A correlation in the Ising ferromagnet in a field on a three-dimensional net with coordination 3 and 4

The infinite net has sites A, B, C and D in each cell (x,y,z). The bonds are A–B(−1,1,0), A–C, A–D(0,0,−1), B–C, B–C(1,0,0), B–D(0,−1,0), C–D and their translates, where a bare letter means cell 0. Each site has a spin + or −, and δᵢⱼ is 1 for equal spins and 0 otherwise, while uᵢ is 1 for + and 0 for −. The Boltzmann weight has a factor (3/2)^δᵢⱼ for each bond and (3/2)^uᵢ for each site. Up to a shift of the energy's zero, that is H = −ΣJσᵢσⱼ − hΣσᵢ with βJ = 0.203 and βh = 0.203. Bound ⟨δᵢⱼ⟩ on sites B and C(1,0,0), averaged over the lattice's symmetries, in any periodic Gibbs state.

Bounds are rounded outwards (lower ones down, upper ones up), and the gaps between them come from the printed numbers.

Averaging over lattice symmetries keeps a state Gibbs. In a Gibbs state any finite set of free sites has Boltzmann probabilities given its boundary (the Dobrushin–Lanford–Ruelle equations), but the boundary's distribution is unknown. So any quantity's average lies between its least and greatest conditional mean, and terms that average to zero by symmetry may be added to it first. The tables give these conditional means, with one boundary state for each distinct row of means, and in each ⟨X⟩ is the wanted average.

Let site 0 = B be free, with the boundary 1 = A(1,−1,0), 2 = C, 3 = C(1,0,0), 4 = D(0,−1,0). Take X = (δ₀₂ + δ₀₃)/2, Y = u₀ and V = (u₂ + u₃)/2. By symmetry ⟨Y⟩ = ⟨V⟩.
boundary | odds +:− | X | Y | V | X + (1/7)(Y − V) | X + (1/3)(Y − V)
++++ | 243:32 | 243/275 | 243/275 | 1 | 0.867 | 0.845
+++− | 27:8 | 27/35 | 27/35 | 1 | 0.739 | 0.695
++−+ | 27:8 | 1/2 | 27/35 | 1/2 | 0.539 | 0.590
++−− | 3:2 | 1/2 | 3/5 | 1/2 | 0.514 | 0.533
+−−+ | 3:2 | 2/5 | 3/5 | 0 | 17/35 | 0.600
+−−− | 2:3 | 3/5 | 2/5 | 0 | 0.657 | 0.733
−++− | 3:2 | 3/5 | 3/5 | 1 | 0.543 | 0.467
−+−− | 2:3 | 1/2 | 2/5 | 1/2 | 17/35 | 0.467
−−−− | 8:27 | 27/35 | 8/35 | 0 | 0.804 | 89/105
X + (1/7)(Y − V) is least at +−−+ and −+−−, so ⟨X⟩ ≥ 17/35. X + (1/3)(Y − V) is greatest at −−−−, so ⟨X⟩ ≤ 89/105.

Let sites 0 = B and 1 = C be free, with the boundary 2 = A(1,−1,0), 3 = C(1,0,0), 4 = D(0,−1,0), 5 = A, 6 = B(−1,0,0), 7 = D. Take X = δ₀₁, Y = (δ₀₅ + δ₁₂)/2 and V = (δ₃₄ + δ₆₇)/2. By symmetry ⟨Y⟩ = ⟨V⟩.
boundary | odds ++:+−:−+:−− | X | Y | V | X − (1/9)(Y − V) | X + (1/7)(Y − V)
++++++ | 6561:864:864:256 | 6817/8545 | 1485/1709 | 1 | 0.812 | 6657/8545
+++++− | 729:216:96:64 | 61/85 | 177/221 | 1/2 | 0.684 | 0.761
++++−− | 243:162:32:48 | 3/5 | 68/97 | 1 | 0.633 | 0.557
+++−++ | 729:216:96:64 | 61/85 | 197/442 | 1 | 0.779 | 0.638
+++−+− | 243:162:32:48 | 3/5 | 71/194 | 1/2 | 0.615 | 0.581
+++−−− | 486:729:64:216 | 54/115 | 83/299 | 1 | 0.550 | 0.366
++−++− | 81:24:24:16 | 97/145 | 21/29 | 0 | 0.589 | 0.772
++−+−− | 27:18:8:12 | 3/5 | 8/13 | 1/2 | 0.587 | 0.616
++−−++ | 81:24:24:16 | 97/145 | 1/2 | 1/2 | 0.669 | 0.669
++−−+− | 27:18:8:12 | 3/5 | 11/26 | 0 | 0.553 | 0.660
++−−−− | 54:81:16:54 | 108/205 | 14/41 | 1/2 | 49/90 | 0.504
+−−+−− | 3:2:2:3 | 3/5 | 1/2 | 1 | 0.656 | 0.529
+−−−++ | 27:8:18:12 | 3/5 | 15/26 | 1 | 0.647 | 0.540
+−−−+− | 3:2:2:3 | 3/5 | 1/2 | 1/2 | 0.600 | 0.600
+−−−−− | 12:18:8:27 | 3/5 | 11/26 | 1 | 0.664 | 0.518
−++−++ | 81:24:24:16 | 97/145 | 8/29 | 1 | 0.749 | 0.566
−++−+− | 27:18:8:12 | 3/5 | 5/13 | 1/2 | 0.613 | 0.584
−++−−− | 54:81:16:54 | 108/205 | 1/2 | 1 | 0.582 | 0.455
−+−−+− | 3:2:2:3 | 3/5 | 1/2 | 0 | 49/90 | 0.671
−−−−−− | 16:24:24:81 | 97/145 | 21/29 | 1 | 0.700 | 0.630
X − (1/9)(Y − V) is least at ++−−−− and −+−−+−, so ⟨X⟩ ≥ 49/90. X + (1/7)(Y − V) is greatest at ++++++, so ⟨X⟩ ≤ 6657/8545.

Let sites 0 = D(−1,0,0), 1 = A and 2 = B(−1,1,0) be free, with the boundary 3 = A(−1,0,1), 4 = C(−1,0,0), 5 = C, 6 = D(0,0,−1), 7 = C(−1,1,0), 8 = C(0,1,0). Take X = (δ₂₇ + δ₂₈)/2, Y = u₂, V = (u₇ + u₈)/2 and W = (u₄ + u₅)/2. By symmetry ⟨Y⟩ = ⟨V⟩ and ⟨Y⟩ = ⟨W⟩.
boundary | X | Y | V | W | X + (13/14)(Y − V) + (2/17)(Y − W) | X + (3/7)(Y − V) − (1/20)(Y − W)
++++++ | 0.83922 | 0.83922 | 1 | 1 | 0.671 | 0.77835
+++++− | 1/2 | 0.699 | 1/2 | 1 | 0.649 | 0.600
++++−− | 0.4924 | 0.5076 | 0 | 1 | 0.906 | 0.735
+++−++ | 291/355 | 291/355 | 1 | 1 | 0.631 | 0.751
+++−+− | 1/2 | 97/145 | 1/2 | 1 | 0.618 | 0.589
+++−−− | 108/205 | 97/205 | 0 | 1 | 0.904 | 0.756
++−+++ | 291/355 | 291/355 | 1 | 1/2 | 0.690 | 0.726
++−++− | 1/2 | 97/145 | 1/2 | 1/2 | 0.677 | 0.564
++−+−− | 108/205 | 97/205 | 0 | 1/2 | 0.963 | 0.731
++−−++ | 0.795 | 0.795 | 1 | 1/2 | 0.639 | 0.692
++−−+− | 1/2 | 291/460 | 1/2 | 1/2 | 0.639 | 0.550
++−−−− | 507/895 | 388/895 | 0 | 1/2 | 0.961 | 0.756
+−+−++ | 507/635 | 507/635 | 1 | 1/2 | 0.646 | 0.697
+−+−+− | 1/2 | 169/265 | 1/2 | 1/2 | 0.644 | 0.552
+−+−−− | 216/385 | 169/385 | 0 | 1/2 | 0.961 | 0.752
+−−+++ | 507/635 | 507/635 | 1 | 0 | 0.705 | 0.672
+−−++− | 1/2 | 169/265 | 1/2 | 0 | 0.703 | 0.527
+−−+−− | 216/385 | 169/385 | 0 | 0 | 1.020 | 0.727
+−−−++ | 27/35 | 27/35 | 1 | 0 | 0.650 | 0.635
+−−−+− | 1/2 | 3/5 | 1/2 | 0 | 0.663 | 0.513
+−−−−− | 3/5 | 2/5 | 0 | 0 | 1.018 | 0.751
−++−++ | 507/635 | 507/635 | 1 | 1 | 0.588 | 0.722
−++−+− | 1/2 | 169/265 | 1/2 | 1 | 0.58528 | 0.577
−++−−− | 216/385 | 169/385 | 0 | 1 | 0.903 | 0.777
−+−−++ | 27/35 | 27/35 | 1 | 1/2 | 0.591 | 0.660
−+−−+− | 1/2 | 3/5 | 1/2 | 1/2 | 0.605 | 0.538
−+−−−− | 3/5 | 2/5 | 0 | 1/2 | 0.960 | 0.776
−−−−++ | 486/655 | 486/655 | 1 | 0 | 0.590 | 0.594
−−−−+− | 1/2 | 216/385 | 1/2 | 0 | 0.623 | 0.498
−−−−−− | 169/265 | 96/265 | 0 | 0 | 1.017 | 0.775
X + (13/14)(Y − V) + (2/17)(Y − W) is least at −++−+−, so ⟨X⟩ ≥ 0.5852. X + (3/7)(Y − V) − (1/20)(Y − W) is greatest at ++++++, so ⟨X⟩ ≤ 0.7784.

Using every such identity gives a linear program for the boundary states' probabilities. Each row below adds one set of free sites, which replaces any that it contains. Gaps are relative to |⟨δᵢⱼ⟩ − 1/2|, the distance from random states, which is 0.175 at the last row's midpoint.
region added | unknowns | ⟨δᵢⱼ⟩ ≥ | ⟨δᵢⱼ⟩ ≤ | gap | time
each single site | 16 | 0.599 | 0.822 | 127% | 0.01 s
D(0,0,−1), A | 17 | 0.602 | 0.806 | 117% | 0.01 s
A, B(−1,1,0) | 39 | 0.640 | 0.762 | 70% | 0.02 s
B, C | 75 | 0.655 | 0.712 | 33% | 0.03 s
D(−1,0,0), A, B(−1,1,0) | 79 | 0.658 | 0.711 | 30% | 0.02 s
D(0,0,−1), A, B(−1,1,0) | 136 | 0.659 | 0.702 | 25% | 0.04 s
D(0,0,−1), A(1,0,−1), B(0,1,−1), A | 164 | 0.659 | 0.701 | 24% | 0.03 s
D(1,0,−2), D(0,0,−1), A(1,0,−1), B(0,1,−1), A | 172 | 0.660 | 0.701 | 23% | 0.04 s
B(−1,0,0), C(−1,0,0), D(−1,0,0), A, C, B(−1,1,0) | 664 | 0.668 | 0.681 | 7.4% | 0.4 s

In row 8, the range is [0.469, 0.798] from one region and its own symmetries alone, [0.600, 0.734] with identities between single sites and [0.660, 0.701] with those between pairs. The largest shifts, in total variation, that each neighbour alone can cause in a site's distribution sum to as much as 4×1/5 = 0.800, so Dobrushin's criterion proves the Gibbs state unique. With the weight (3/2)^(δᵢⱼ) changed to w^(δᵢⱼ), row 8 gives [0.559, 0.568] at w = 8/7, [0.586, 0.606] at w = 5/4, [0.825, 0.857] at w = 2 and [0.802, 0.973] at w = 3.